Density-matrix bounds for HPSi as the orbital space grows

The model geometry is Cs, with these bond lengths in Å: Si–P 2.05; P–H 1.50. Angle: H–P–Si 61°. H(M) is the Coulomb Hamiltonian of 10 electrons in the 5 highest filled orbitals of restricted Hartree–Fock/def2-TZVP and the first M − 5 of their MP2 natural virtual orbitals, with 10 inner orbitals (8 a′, 2 a″) kept full. This finite model is defined by its integrals in double precision, and its lower bounds say nothing about the continuum.

Orbitals (Cs labels; main atomic weights; outer means beyond the valence shells):
1 (a′): σ(Si–P, P–H); P 3s 48%, Si 3s 17%, H 1s 16%
2 (a′): nonbonding; Si 3s 49%, P 3p 24%
3 (a′): σ(P–H); P 3p 37%, H 1s 31%
4 (a′): σ(Si–P); Si 3p 41%, P 3p 40%
5 (a″): π(Si–P); P 3p 66%, Si 3p 32%
6 (a″): π*(Si–P); Si 3p 62%, P 3p 34%
7 (a′): in-plane π*(Si–P); P 3p 46%, Si 3p 42%
8 (a′): σ*(Si–P); Si 3p 49%, P 3p 17%, non-valence 15%
9 (a′): σ*(P–H); H 1s 28%, P 3p 25%, Si 3p 20%, non-valence 17%
10 (a″): outer P d
11 (a′): outer

E(M) is its lowest singlet eigenvalue, in millihartree (mEh) from the Hartree–Fock determinant Φ, at −630.2085 hartree. How tight are the lower bounds at M = 6, 7, 8, 9 and 11, and does a bound for one space hold in the next?

Energy bounds are rounded outwards (lower ones down, upper ones up), and the tabulated MP2, CCSD and CCSD(T) energies towards E. The gaps and percentages that follow come from the printed numbers, and are rounded up where marked ≤.

⟨H⟩ is linear in the one- and two-electron density matrices (the moments), so its minimum under conditions that every state obeys is a lower bound, here certified in interval arithmetic. The minimizing moments are called the optimum. With annihilators a, occupations n = a†a and their total N, ⟨B†B⟩ ≥ 0 for any linear combination B of monomials aa (D), a†a† (Q) or a†a (G). For aaa (T1) or a†aa (T2), the three-electron terms cancel in ⟨B†B + BB†⟩ ≥ 0. The moments are spin-invariant, and obey the sum rules ⟨X(N − 10)⟩ = ⟨XS_z⟩ = 0 for X = 1 or a†a.

The MP2 occupations of orbitals 6 to 11 are 0.054, 0.039, 0.030, 0.025, 0.018, 0.018. Full CI gives the trial states Ψ, which are numerically exact.
M | determinants | totally symmetric singlet functions | distinct moments | E ≤
6 | C(6,5)² = 36 | 13 | 204 | −18.2553
7 | C(7,5)² = 441 | 106 | 365 | −37.5366
8 | C(8,5)² = 3,136 | 616 | 616 | −59.372
9 | C(9,5)² = 15,876 | 2,744 | 990 | −79.873
11 | C(11,5)² = 213,444 | 30,744 | 2,041 | −114.5

Lower bounds, each with its gap over the correlation energy −E(M) and its seconds (– was not run):
M | DQ | DQG | DQG+T1 | DQG+T1+T2
6 | −18.2554 (≤ 0.00055%, 0.05) | −18.2554 (≤ 0.00055%, 0.09) | −18.2554 (≤ 0.00055%, 0.2) | −18.2554 (≤ 0.00055%, 0.7)
7 | −101.5 (170%, 0.1) | −39.77 (5.9%, 0.2) | −39.305 (4.7%, 0.5) | −37.6433 (0.28%, 3.1)
8 | −309 (420%, 0.2) | −68.18 (15%, 0.4) | −64.73 (9.0%, 1.1) | −59.714 (0.58%, 7.4)
9 | −702 (779%, 0.8) | −106.9 (34%, 1.1) | −91.32 (14%, 2.6) | −80.718 (1.1%, 30)
11 | −1357 (1085%, 5.2) | −161.3 (41%, 5.2) | −136.4 (19%, 15) | –
At M = 6 there are only two holes, for which Q is exact.

At M = 7 (moments are uncertified), the DQG optimum violates T1, for example on orbitals 2 [nonbonding], 4 [σ(Si–P)], 5 [π(Si–P)] and 6 [π*(Si–P)]. Take B₁ = a₅↑a₂↓a₂↑, B₂ = a₅↑a₄↓a₄↑ and B₃ = a₆↓a₆↑a₅↑ (braces are anticommutators).
rounded mean of | Ψ | DQG
{B₁†, B₁} = n₂↑n₂↓n₅↑ + (1−n₂↑)(1−n₂↓)(1−n₅↑) = 1 − n₂↑ − n₂↓ − n₅↑ + n₂↑n₂↓ + n₂↑n₅↑ + n₂↓n₅↑ | 0.9643 | 0.9627
{B₂†, B₂} = n₄↑n₄↓n₅↑ + (1−n₄↑)(1−n₄↓)(1−n₅↑) | 0.9642 | 0.9612
{B₃†, B₃} = n₅↑n₆↑n₆↓ + (1−n₅↑)(1−n₆↑)(1−n₆↓) | 0.0050 | 0.0034
{B₁†, B₂} = [n₅↑ + (1−n₅↑)]a†₂↑a†₂↓a₄↓a₄↑ = a†₂↑a†₂↓a₄↓a₄↑ | 0.0036 | 0.0049
{B₁†, B₃} = [n₅↑ + (1−n₅↑)]a†₂↑a†₂↓a₆↓a₆↑ = a†₂↑a†₂↓a₆↓a₆↑ | −0.0547 | −0.0585
{B₂†, B₃} = [n₅↑ + (1−n₅↑)]a†₄↑a†₄↓a₆↓a₆↑ = a†₄↑a†₄↓a₆↓a₆↑ | −0.0266 | −0.0346
For B = B₁ + B₂ + 17B₃, the last column gives ⟨B†B + BB†⟩ = 0.9627 + 0.9612 + 289×0.0034 + 2×0.0049 − 34×0.0585 − 34×0.0346 = −0.2491, against 0.6165 in Ψ. Alone, this 3×3 block gives E ≥ −39.75, closing 0.9% of the gap.

At M = 7, the DQG optimum violates T2, for example on orbitals 5 [π(Si–P)], 6 [π*(Si–P)] and 7 [in-plane π*(Si–P)]. Take B₁ = a†₅↓a₇↑a₆↑, B₂ = a†₆↓a₇↑a₅↑ and B₃ = a†₇↓a₆↑a₅↑.
rounded mean of | Ψ | DQG
{B₁†, B₁} = (1−n₅↓)n₆↑n₇↑ + n₅↓(1−n₆↑)(1−n₇↑) = n₅↓ − n₅↓n₆↑ − n₅↓n₇↑ + n₆↑n₇↑ | 0.9499 | 0.9491
{B₂†, B₂} = n₅↑(1−n₆↓)n₇↑ + (1−n₅↑)n₆↓(1−n₇↑) | 0.0302 | 0.0308
{B₃†, B₃} = n₅↑n₆↑(1−n₇↓) + (1−n₅↑)(1−n₆↑)n₇↓ | 0.0049 | 0.0014
{B₁†, B₂} = −[n₇↑ + (1−n₇↑)]a†₆↑a†₆↓a₅↓a₅↑ = −a†₆↑a†₆↓a₅↓a₅↑ | 0.1433 | 0.1511
{B₁†, B₃} = [n₆↑ + (1−n₆↑)]a†₇↑a†₇↓a₅↓a₅↑ = a†₇↑a†₇↓a₅↓a₅↑ | −0.0133 | −0.0011
{B₂†, B₃} = −[n₅↑ + (1−n₅↑)]a†₇↑a†₇↓a₆↓a₆↑ = −a†₇↑a†₇↓a₆↓a₆↑ | −0.0064 | −0.0049
For B = B₁ − 5B₂ − 8B₃, the last column gives ⟨B†B + BB†⟩ = 0.9491 + 25×0.0308 + 64×0.0014 − 10×0.1511 + 16×0.0011 − 80×0.0049 = −0.0767, against 0.2863 in Ψ. Alone, this 3×3 block gains next to nothing.

At M = 8, the DQG optimum violates T1, for example on orbitals 2 [nonbonding], 5 [π(Si–P)] and 6 [π*(Si–P)]. Take B₁ = a₅↑a₂↓a₂↑ and B₂ = a₆↓a₆↑a₅↑.
rounded mean of | Ψ | DQG
{B₁†, B₁} = n₂↑n₂↓n₅↑ + (1−n₂↑)(1−n₂↓)(1−n₅↑) = 1 − n₂↑ − n₂↓ − n₅↑ + n₂↑n₂↓ + n₂↑n₅↑ + n₂↓n₅↑ | 0.9592 | 0.9602
{B₂†, B₂} = n₅↑n₆↑n₆↓ + (1−n₅↑)(1−n₆↑)(1−n₆↓) | 0.0052 | 0.0042
{B₁†, B₂} = [n₅↑ + (1−n₅↑)]a†₂↑a†₂↓a₆↓a₆↑ = a†₂↑a†₂↓a₆↓a₆↑ | −0.0554 | −0.0707
In the last column the cross term's size exceeds the Cauchy–Schwarz limit √(0.9602×0.0042) = 0.0635. For B = B₁ + 11B₂, ⟨B†B + BB†⟩ = 0.9602 + 121×0.0042 − 22×0.0707 = −0.0870, against 0.3696 in Ψ. Alone, this 2×2 block gains next to nothing.

At M = 8, the DQG optimum violates T2, for example on orbitals 2 [nonbonding], 3 [σ(P–H)], 5 [π(Si–P)], 6 [π*(Si–P)], 7 [in-plane π*(Si–P)] and 8 [σ*(Si–P)]. Take B₁ = a†₅↓a₆↑a₂↑, B₂ = a†₃↓a₇↑a₂↑ and B₃ = a†₂↓a₈↑a₂↑.
rounded mean of | Ψ | DQG
{B₁†, B₁} = n₂↑(1−n₅↓)n₆↑ + (1−n₂↑)n₅↓(1−n₆↑) = n₅↓ − n₂↑n₅↓ + n₂↑n₆↑ − n₅↓n₆↑ | 0.0252 | 0.0252
{B₂†, B₂} = n₂↑(1−n₃↓)n₇↑ + (1−n₂↑)n₃↓(1−n₇↑) | 0.0100 | 0.0082
{B₃†, B₃} = n₂↑(1−n₂↓)n₈↑ + (1−n₂↑)n₂↓(1−n₈↑) | 0.0015 | 0.0004
{B₁†, B₂} = −[n₂↑ + (1−n₂↑)]a†₃↓a†₆↑a₇↑a₅↓ = −a†₃↓a†₆↑a₇↑a₅↓ | −0.0036 | −0.0090
{B₁†, B₃} = −[n₂↑ + (1−n₂↑)]a†₂↓a†₆↑a₈↑a₅↓ = −a†₂↓a†₆↑a₈↑a₅↓ | −0.0018 | −0.0035
{B₂†, B₃} = −[n₂↑ + (1−n₂↑)]a†₂↓a†₇↑a₈↑a₃↓ = −a†₂↓a†₇↑a₈↑a₃↓ | −0.0010 | −0.0025
For B = B₁ + B₂ + 2B₃, the last column gives ⟨B†B + BB†⟩ = 0.0252 + 0.0082 + 4×0.0004 − 2×0.0090 − 4×0.0035 − 4×0.0025 = −0.0070, against 0.0228 in Ψ. Alone, this 3×3 block gives E ≥ −68.02, closing 1.8% of the gap.

The best bounds enclose the fall in E at each step. The last two columns name the first trial state that lies below the smaller space's lower bound.
step | at least | at most | undercuts DQG | undercuts DQ
6 → 7 | −18.2554 − (−37.5366) = 19.2812 | −18.2553 − (−37.6433) = 19.388 | M = 7 | M = 7
7 → 8 | −37.6433 − (−59.372) = 21.7287 | −37.5366 − (−59.714) = 22.1774 | M = 8 | M = 11
8 → 9 | −59.714 − (−79.873) = 20.159 | −59.372 − (−80.718) = 21.346 | M = 9 | none here
9 → 11 | −80.718 − (−114.5) = 33.782 | −79.873 − (−136.4) = 56.527 | M = 11 | none here
So a bound does not carry over: the best one for M = 6, 7, 8 or 9 is provably false in the next space.

Floating-point approximations, and the side of E(M) on which the bounds put them:
M | MP2 | CCSD | CCSD(T)
6 | −11.1 above | −18.2553 undecided | −18.2553 undecided
7 | −27.4 above | −36.93 above | −37.340 above
8 | −48.4 above | −58.02 above | −58.95 above
9 | −64.2 above | −77.7 above | −79.24 above
11 | −93.2 above | −111.1 above | −113.6 above
With all 65 virtual orbitals, MP2 gives −240.0.